The head of the 2 ← 0 band of ⁸⁰Se¹⁸O

For the ³Σ⁻ state of ⁸⁰Se¹⁸O, with electron spin ignored, let ρ = r/(1.648 Å) > 0 be the scaled bond length and z = 1 − 1/ρ. At rotational quantum number J, in cm⁻¹,

H_J = 0.4225(−d²/dρ² + J(J + 1)/ρ²) + V, V = 468300z² − 514000z³ − 256000z⁴ − 450000z⁵ + 12000000z⁶.

The constant B = 0.4225 belongs to the reduced mass 14.69 u. V was fitted to B3LYP/def2-TZVPP energies from 1.47 to 1.94 Å (rms error 2 cm⁻¹ about its unrounded minimum) and made to keep a single well outside that range; the rounded numbers define H_J.

Its eigenvalues are E(v, J), v = 0, 1, …. The R branch has lines R(J) = E(2, J + 1) − E(0, J). Find a J at which they stop rising and turn back, and prove it. All claims are about this model, not about experiment.

Bounds, including derived ones, are rounded outwards (lower ones down, upper ones up). Widths come from the rounded bounds, not all of which are printed.

An uncertified grid solution has rotational constants B₀ = 0.421234 and B₂ = 0.416161. With m = J + 1 the lines are then near 1755.86 + 0.837395m − 0.005073m², highest at J ≈ 81.53. The centrifugal term −4Dm³, with D = 0.4225²/468300 = 3.81×10⁻⁷, moves this to 78.7, and the grid's own lines peak at J = 78. A proof needs opposite signs for

R(78) − R(77) = E(2, 79) − E(2, 78) − E(0, 78) + E(0, 77),
R(79) − R(78) = E(2, 80) − E(2, 79) − E(0, 79) + E(0, 78).

Upper bounds alone decide neither. Sharp lower bounds up to v = 2 need a rough one on v = 3. Sturm's theorem gives V ≥ 363000z² on z < 1. This Kratzer potential has the exact levels 363000·(1 − g/n²), with g = 363000/0.4225 = 859171.598 and n = v + ½ + √(g + (J + ½)²). Hence E(3, 77) ≥ 5217.6 (n = 933.649368), E(3, 78) ≥ 5281.9 (n = 933.733222), E(3, 79) ≥ 5346.9 (n = 933.818143) and E(3, 80) ≥ 5412.8 (n = 933.904131).

At J = 79, the 3 functions ρ^(1041.4 + k) exp(−1030ρ), k = 0, 1, 2, have Ritz values θ = 3090.879, 3956.848, 4815.249, rounded up. The residuals (H − θᵢ)φᵢ of the Ritz vectors have the Gram matrix

G ≈ [166.44, −21.845, 24.956; −21.845, 703.68, −106.30; 24.956, −106.30, 1702.1].

The distances to 5346.9 are d = 2256.0, 1390.1, 531.65. Lehmann's lower bounds are the eigenvalues of the matrix form of Temple's formula,

θᵢδᵢⱼ − Gᵢⱼ/√(dᵢdⱼ) ≈ [3090.805, 0.012, −0.023; 0.012, 3956.341, 0.124; −0.023, 0.124, 4812.047],

namely E(0, 79) ≥ 3090.804, E(1, 79) ≥ 3956.340 and E(2, 79) ≥ 4812.046.

The table's first two rows take their upper bounds from ρ^1041.4 to ρ^1043.4, times exp(−1030ρ), and each later row adds one power at either end. Widths of enclosures are relative to 2B = 0.845, the spacing of lines near the band's origin. Bounds that are not printed are kept to 7 decimals. Lehmann's times leave out optimizing the Kratzer potential and the exponents.

lower bounds | width of E(0, 79) | width of E(2, 79) | R(78) − R(77) | R(79) − R(78) | time
Kratzer | 6280% | 27900% | [−289, 289] | [−289, 289] | 300 ms
Lehmann, 3 functions | 8.9% | 379% | [−3.3, 3.3] | [−3.4, 3.4] | 20 ms
Lehmann, 5 functions | 0.0059% | 375% | [−3.2, 3.2] | [−3.2, 3.2] | 30 ms
Lehmann, 7 functions | 0.00014% | 0.43% | [0.0069, 0.0143] | [−0.0040, 0.0034] | 30 ms
Lehmann, 9 functions | 1.2×10⁻⁵% | 0.0076% | [0.01055, 0.01068] | [−0.00042, −0.00027] | 40 ms
Lehmann, 11 functions | 1.2×10⁻⁵% | 0.00027% | [0.0106136, 0.0106184] | [−0.0003413, −0.0003365] | 40 ms
Lehmann, 13 functions | 1.2×10⁻⁵% | 1.2×10⁻⁵% | [0.0106158, 0.0106162] | [−0.0003392, −0.0003388] | 60 ms

Both signs are first decided with 9 functions. The last row gives

J | E(0, J) | E(2, J + 1) | R(J)
77 | [2960.0265428, 2960.0265429] | [4749.5791405, 4749.5791406] | [1789.5525976, 1789.5525978]
78 | [3025.0141965, 3025.0141966] | [4814.5774102, 4814.5774103] | [1789.5632136, 1789.5632138]
79 | [3090.8160571, 3090.8160572] | [4880.3789318, 4880.3789319] | [1789.5628746, 1789.5628748]

So the R branch of ⁸⁰Se¹⁸O turns back at J = 78, about 33.7 cm⁻¹ above the band's origin. The rigid estimate 81.53 is 4 lines too late, and the corrected one, 78.7, is 1 line too late.

Gaps and ratios use the printed bounds unless stated. Intermediate decimals and uncertified values are each rounded from full precision, but the formula for the lines and both estimates of J use the printed constants.